Completing the square for a quartic single well

(a) A particle on the line has H = −d²/dx² + V with V = 9x⁴ − 2x³ + x/2 (ħ²/2m = 1). E₀ is its lowest energy. Bound E₀ from below by factorizing H, and from above by a trial state.
(b) As in (a), with V = 9x⁴ − 2x³ + 2x.
(c) As in (a), with V = 9x⁴ − 2x³ + 4x.

Bounds are rounded outwards (lower ones down, upper ones up). Gaps, and the percentages by which bounds miss, come from the rounded numbers as printed.

(a) For real W(x), integrating ‖ψ′ + Wψ‖² by parts gives H = A†A + U, with A = d/dx + W and U = V + W′ − W². As A†A ≥ 0, E₀ ≥ inf U, and a number lies under U if the difference can be written with no negative term.

With W = ax, U = 9x⁴ − 2x³ − a²x² + x/2 + a, and inf U is largest near a = 2.09. For W = 9x/4,
  W′ = 9/4 and W² = 81x²/16
  U = 9x⁴ − 2x³ − 81x²/16 + x/2 + 9/4
  U − 7/5 = 9x⁴ − 2x³ − 81x²/16 + x/2 + 17/20 = 9(x² − x/9 − 3/10)² + (1/16)(x − 4/5)² + 59x²/360 ≥ 0
so E₀ ≥ 7/5 = 1.4.

Upper bound. The mean energy of any trial state is at least E₀. Take ψ = φ = e^(−3x²/2), so that ψ′/φ = −3x. Averaging over the normalized φ², x is Gaussian with mean 0 and variance 1/6, so ⟨x⟩ = 0, ⟨x²⟩ = 1/6, ⟨x³⟩ = 0 and ⟨x⁴⟩ = 1/12. Then
  kinetic = ⟨9x²⟩ = 3/2
  potential = ⟨9x⁴ − 2x³ + x/2⟩ = 3/4
and E₀ ≤ 3/2 + 3/4 = 9/4 = 2.25.

So 1.40 ≤ E₀ ≤ 2.25, a gap of 37% of the zero-point energy (2.27). Numerically (uncertified) E₀ ≈ 2.197. On the same scale the lower bound misses it by 35%, and the upper by 2.3%. In the numerical state, ⟨A†A⟩ makes up 13% of E₀ − 7/5 and ⟨U − 7/5⟩ the other 87%.

(b) With W = ax, U = 9x⁴ − 2x³ − a²x² + 2x + a, and inf U is largest near a = 2.00. For W = 2x,
  W′ = 2 and W² = 4x²
  U = 9x⁴ − 2x³ − 4x² + 2x + 2
  U − 4/5 = 9x⁴ − 2x³ − 4x² + 2x + 6/5 = (x + 1/2)²[9(x − 11/18)² + 25/18] + 1/80 ≥ 0
so E₀ ≥ 4/5 = 0.8.

With W = bx + a, U = 9x⁴ − 2x³ − b²x² + (2 − 2ab)x + b − a², and inf U is largest near a = 0.335 and b = 2.18. For W = 2x + 1/3,
  W′ = 2 and W² = 4x² + 4x/3 + 1/9
  U = 9x⁴ − 2x³ − 4x² + 2x/3 + 17/9
  U − 13/10 = 9x⁴ − 2x³ − 4x² + 2x/3 + 53/90 = 9(x² − x/9 − 1/4)² + (7/18)(x + 3/14)² + 43/5040 ≥ 0
so E₀ ≥ 13/10 = 1.3.

Upper bound. Take ψ = φ = e^(−3(x + 1/10)²/2), so that ψ′/φ = −3x − 3/10. Averaging over the normalized φ², x is Gaussian with mean −1/10 and variance 1/6, so ⟨x⟩ = −1/10, ⟨x²⟩ = 53/300, ⟨x³⟩ = −51/1000 and ⟨x⁴⟩ = 2803/30000. Then
  kinetic = ⟨9x² + 9x/5 + 9/100⟩ = 159/100 − 9/50 + 9/100 = 3/2
  potential = ⟨9x⁴ − 2x³ + 2x⟩ = 8409/10000 + 51/500 − 1/5 = 7429/10000
and E₀ ≤ 3/2 + 7429/10000 = 22429/10000 < 2.25.

So 1.30 ≤ E₀ ≤ 2.25, a gap of 36% of the zero-point energy (2.65). Numerically (uncertified) E₀ ≈ 2.166. On the same scale the lower bounds 0.80 and 1.30 miss it by 52% and 33%, and the upper by 3.2%. In the numerical state, and for the last W, ⟨A†A⟩ makes up 26% of E₀ − 13/10 and ⟨U − 13/10⟩ the other 74%.

(c) With W = ax², U = (9 − a²)x⁴ − 2x³ + (2a + 4)x, and inf U is largest near a = −1.98. For W = −2x²,
  W′ = −4x and W² = 4x⁴
  U = 5x⁴ − 2x³
  U + 2/81 = 5x⁴ − 2x³ + 2/81 = (x − 1/3)²[2(x + 1/3)² + 3x²] + x²/9 ≥ 0
so E₀ ≥ −2/81 > −0.03.

With W = bx + a, U = 9x⁴ − 2x³ − b²x² + (4 − 2ab)x + b − a², and inf U is largest near a = 0.698 and b = 2.40. For W = 7x/3 + 2/3,
  W′ = 7/3 and W² = 49x²/9 + 28x/9 + 4/9
  U = 9x⁴ − 2x³ − 49x²/9 + 8x/9 + 17/9
  U − 5/6 = 9x⁴ − 2x³ − 49x²/9 + 8x/9 + 19/18 = 9(x² − x/9 − 1/3)² + (4/9)(x + 1/4)² + 1/36 ≥ 0
so E₀ ≥ 5/6 > 0.83.

With W = kx² + bx + a, U = (9 − k²)x⁴ − (2bk + 2)x³ − (2ak + b²)x² + (−2ab + 2k + 4)x + b − a², and inf U is largest near a = 0.517, b = 2.01 and k = −1.29. For W = −3x²/2 + 2x + 1/2,
  W′ = 2 − 3x and W² = 9x⁴/4 − 6x³ + 5x²/2 + 2x + 1/4
  U = 27x⁴/4 + 4x³ − 5x²/2 − x + 7/4
  U − 4/3 = 27x⁴/4 + 4x³ − 5x²/2 − x + 5/12 = (x + 2/3)²[(27/4)(x − 10/27)² + 7/702] + (3/13)(x − 1/18)² ≥ 0
so E₀ ≥ 4/3 > 1.33.

Upper bound. Take ψ = φ = e^(−3(x + 1/6)²/2), so that ψ′/φ = −3x − 1/2. Averaging over the normalized φ², x is Gaussian with mean −1/6 and variance 1/6, so ⟨x⟩ = −1/6, ⟨x²⟩ = 7/36, ⟨x³⟩ = −19/216 and ⟨x⁴⟩ = 145/1296. Then
  kinetic = ⟨9x² + 3x + 1/4⟩ = 7/4 − 1/2 + 1/4 = 3/2
  potential = ⟨9x⁴ − 2x³ + 4x⟩ = 145/144 + 19/108 − 2/3 = 223/432
and E₀ ≤ 3/2 + 223/432 = 871/432 < 2.02.

So 1.33 ≤ E₀ ≤ 2.02, a gap of 22% of the zero-point energy (3.17). Numerically (uncertified) E₀ ≈ 1.920. On the same scale the lower bounds −0.03, 0.83 and 1.33 miss it by 62%, 34% and 19%, and the upper by 3.2%. In the numerical state, and for the last W, ⟨A†A⟩ makes up 24% of E₀ − 4/3 and ⟨U − 4/3⟩ the other 76%.